Closed-walk bounds for the Γ-matrix Kitaev model on a five-coordinated tetragonal net, K = (3, 2, 3)

Spins 3/2, each with five anticommuting Hermitian matrices Γ that square to 1, sit on an infinite five-coordinated tetragonal net. Its 3D cell has four sites (A1 to A4), and A4(0,0,1) is A4 shifted by (0,0,1) cells. Each cell's ten bonds form three symmetry classes:
class 1, K₁ = 3: A1–A2, A1–A4, A2–A3, A3–A4(0,0,1) (making chains)
class 2, K₂ = 2: A1–A3(0,1,0), A2–A4(1,0,0) (making dimers)
class 3, K₃ = 3: A1–A2(−1,0,1), A1–A4(0,1,0), A2–A3(0,1,1), A3–A4(1,0,1) (making chains)
A site uses a different Γ for each of its bonds in H = Σ K ΓᵢΓⱼ. Bound the ground-state energy per site, e, without assuming a flux sector.

Bounds are rounded outwards (lower ones down, upper ones up). Gaps come from the printed bounds.

Kitaev's mapping turns H into free Majorana fermions with conserved bond signs uᵢⱼ = −uⱼᵢ = ±1. For the best signs, e = −⟨|ε|⟩/2, averaged over the eigenvalues ε of Mᵢⱼ = iKuᵢⱼ. Row sums show |ε| ≤ 14. The moments μₙ = ⟨εⁿ⟩ count closed walks, and odd loops cancel against their reverses. Let w₁, w₂, w₃ be the mean product of iu around these loops, from −1 (π flux) to 1:
w₁: A1–A2–A1(1,0,−1)–A4(1,0,−1)–A2(0,0,−1)–A3(0,1,0), four hexagons a cell
w₂: A1–A2–A4(1,0,0)–A3(0,0,−1)–A2(0,0,−1)–A3(0,1,0), four hexagons a cell
w₃: A1–A4–A2(−1,0,0)–A3(−1,0,0)–A4(0,0,1)–A2(−1,0,1), two hexagons a cell
With ΣK² = 40 at A1,
  μ₂ = 40
  μ₄ = 2860
  μ₆ = 244360 + 3888w₁ + 3888w₂ + 1944w₃
  μ₈ = 22845100 + 1016064w₁ + 1016064w₂ + 508032w₃ + 832680v
where −1 ≤ v ≤ 1 averages the 60 further loops a cell that 8 steps can trace.

Cauchy–Schwarz gives e ≥ −√μ₂/2 ≥ −3.1623. An even polynomial that touches t = |ε| from above at 4 and 10 uses more:
  377600 + 35376t² − 272t⁴ + t⁶ − 219520t = (t − 4)²(t − 10)²(236 + 28t + t²) ≥ 0.
Averaging gives 219520⟨|ε|⟩ ≤ 1259080 + 3888w₁ + 3888w₂ + 1944w₃, which is at most 1268800, at w₁ = 1, w₂ = 1 and w₃ = 1. So e ≥ −3965/1372 > −2.8900.

For a trial sector, take u = 1 along each bond as listed, but −1 on A3(0,0,1)–A4(0,0,2), A1(0,0,1)–A4(0,1,1), A1(0,1,0)–A4(0,1,0), A1(0,1,0)–A2(−1,1,1), A1(0,1,1)–A2(0,1,1), A3(0,1,1)–A4(0,1,2) and A1(0,1,1)–A3(0,2,1), repeated by (1,1,0), (1,−1,0) and (0,0,2). Then w₁ = 1/2, w₂ = 1/2 and w₃ = 0, and this sector has μ₄ = 2860 and μ₆ = 248248. Hölder's inequality gives e ≤ −√(μ₂³/μ₄)/2 ≤ −2.3652, and polynomials under |ε| of degree 8 and 32 give −2.6342 and −2.7830. An uncertified band sum is −2.7925.

Any even polynomial above |ε| on [0, 14] bounds e from below once every loop is given its worst flux. A linear program picks one of each degree, and Sturm's theorem checks it. The last two columns describe the uncertified optimum, and like the gap they use the loop relations.
degree | loop types | e ≥ | with loop relations | relative gap to −2.7830 | touches at t | w₁, w₂, w₃
2 | 0 | −3.1623 | −3.1623 | 14% | 6.3 | –
4 | 0 | −3.0306 | −3.0306 | 8.9% | 5.7, 14.0 | –
6 | 3 | −2.8886 | −2.8886 | 3.8% | 4.1, 9.7 | 1, 1, 1
8 | 19 | −2.8784 | −2.8650 | 2.9% | 3.7, 9.2, 14.0 | 1, 1, 1
10 | 168 | −2.8739 | −2.8345 | 1.9% | 3.2, 8.0, 10.7 | 0.49, 0.49, 0.49
The 2986 loop relations at degree 10 are among the linear inequalities that follow when two loops' signs fix that of a third.

The best lower bound is the table's entry for degree 10 with loop relations, from a separate polynomial that isn't printed. So −2.8345 ≤ e ≤ −2.7830. The 0.0515 between the bounds is too wide for this energy argument to fix the sign of w₁, w₂ or w₃.